Rydberg blockade on a 16-site patch of the triangular lattice, at detuning Δ = 1.5

16 atoms sit on a triangular grid of spacing 1 (dots are empty):
 .   1   2   3   .
   4   5   6   7
 8   9  10  11  12
  13  14  15  16
A radius of 1.9 blockades 57 pairs. No such pair may be doubly excited. In units of half the Rabi frequency, H = −Σ σˣᵢ − Δk on the allowed configurations, where k counts excited atoms and Δ = 1.5. Bound the lowest energy E₀.

Bounds, including those on Hψ/ψ, ⟨k⟩ and the cliques' levels, are rounded outwards (lower ones down, upper ones up). Widths come from the printed bounds.

Keeping the blockade only inside the cliques {1}, {2,3,6,7}, {4,5,8}, {9,10,13,14}, {11,12,15,16} enlarges the space, which can only lower the energy. Each clique is then a superatom whose drive grows as √size, with lowest level −(1.5 + √(2.25 + 4×4))/2 > −2.887, −(1.5 + √(2.25 + 4×3))/2 > −2.638 and −(1.5 + √(2.25 + 4×1))/2 = −2, so E₀ ≥ −3×2.887 − 2.638 − 2 = −13.299.

Off-diagonal elements are ≤ 0, so E₀ ≥ min Hψ/ψ for any ψ > 0 (Barta). The N(k) configurations with k excitations leave at most F(k) atoms free to be excited. Take ψ = 0.84ᵏ. Then Hψ/ψ (last column) is lowest for an excited set that leaves the most free:
k | N | such a set | its free atoms | F | −k/0.84 − 1.5k − 0.84F ≥
0 | 1 | {} | {1…16} | 16 | −13.44
1 | 16 | {1} | {3,7,8,10…16} | 10 | −11.1
2 | 63 | {1,3} | {8,10,12…16} | 7 | −11.27
3 | 69 | {1,3,8} | {10,12,15,16} | 4 | −11.44
4 | 18 | {1,3,8,10} | {12} | 1 | −11.61
5 | 1 | {1,3,8,10,12} | {} | 0 | −13.46
So this ψ gives E₀ ≥ −13.46. From above, ψ = 1ᵏ weights the rows by N×1ᵏ ≈ 1, 16, 63, 69, 18, 1. The unrounded weights give ⟨k⟩ ≥ 2.535, so E₀ ≤ −(1.5 + 2/1)⟨k⟩ ≤ −8.87.

Now let ψ be any function of k. Barta gives E₀ ≥ −11.56 if every ratio r(k) = ψ(k+1)/ψ(k) has F(k)r(k) ≤ 11.56 − 1.5k − k/r(k−1). Rounding each down:
  r(0) = 11.56/16 → 0.722
  r(1) = (11.56 − 1.5 − 1/0.722)/10 → 0.867
  r(2) = (11.56 − 3 − 2/0.867)/7 → 0.893
  r(3) = (11.56 − 4.5 − 3/0.893)/4 → 0.925
  r(4) = (11.56 − 6 − 4/0.925)/1 → 1.235
and finally 11.56 − 7.5 − 5/1.235 ≈ 0.011 ≥ 0. This is a tridiagonal eigenproblem with squared off-diagonals (k+1)F(k) = 16, 20, 21, 16, 5. Rayleigh's upper bound replaces F(k) by its mean (k+1)N(k+1)/N(k), giving 16, 2²×63/16 ≈ 15.8, 3²×69/63 ≈ 9.86, 4²×18/69 ≈ 4.17, 5²×1/18 ≈ 1.39.

Or each excited atom brings its own factor:
atoms | neighbours | factor | true occupation ≈
1, 3 | 1: {2,4,5,6,9} | 1.1 | 0.78
8, 12 | 8: {4,5,9,13,14} | 1.1 | 0.70
13, 16 | 13: {4,8,9,10,14} | 0.66 | 0.03
2 | 2: {1,3…7,10} | 0.4 | 0.002
4, 7 | 4: {1,2,5,8,9,10,13} | 0.66 | 0.005
14, 15 | 14: {5,8,9,10,11,13,15} | 0.66 | 0.02
9, 11 | 9: {1,4,5,6,8,10,13,14,15} | 0.4 | 0.002
5, 6 | 5: {1,2,3,4,6,8,9,10,11,14} | 0.66 | 0.001
10 | 10: {2,4,5,6,7,9,11,13,14,15,16} | 1.1 | 0.64
Of the 168 configurations, none is worse than the first of these three:
  {5,7,13,15} excited, none free: −6 − 4/0.66 ≥ −12.061
  {1,3,8,10,12} excited, none free: −7.5 − 5/1.1 ≥ −12.046
  {2,9,11} excited, none free: −4.5 − 3/0.4 ≥ −12.000
So E₀ ≥ −12.061, against −13.46 with one factor.

Barta's and Rayleigh's bounds, each optimized separately, with parameters counted after symmetry and widths relative to the 2.6292 that driving provably gains below −7.5:
  ψ(k), from the two tridiagonal eigenvalues (5 parameters): [−11.5579, −9.1470], 92%
  a factor per excited atom (9 parameters): [−12.0272, −10.1008], 73%
  × a function of k (13 parameters): [−10.8128, −10.1084], 27%
  × a factor per free atom (22 parameters): [−10.2630, −10.1264], 5.2%
  × pair factors at distance 2 in the blockade graph (49 parameters, 0.1 s): [−10.1755, −10.1275], 1.8%
  eigenvector (all 168 configurations): [−10.1293, −10.1292]

Eigenvectors also give E₀ ≥ −9.2479 at Δ = 1.25 and −11.095 at 1.75. By concavity in Δ, the ground state's ⟨k⟩ lies between 4(10.1292 − 9.2479) = 3.5252 and 4(11.095 − 10.1292) = 3.8632.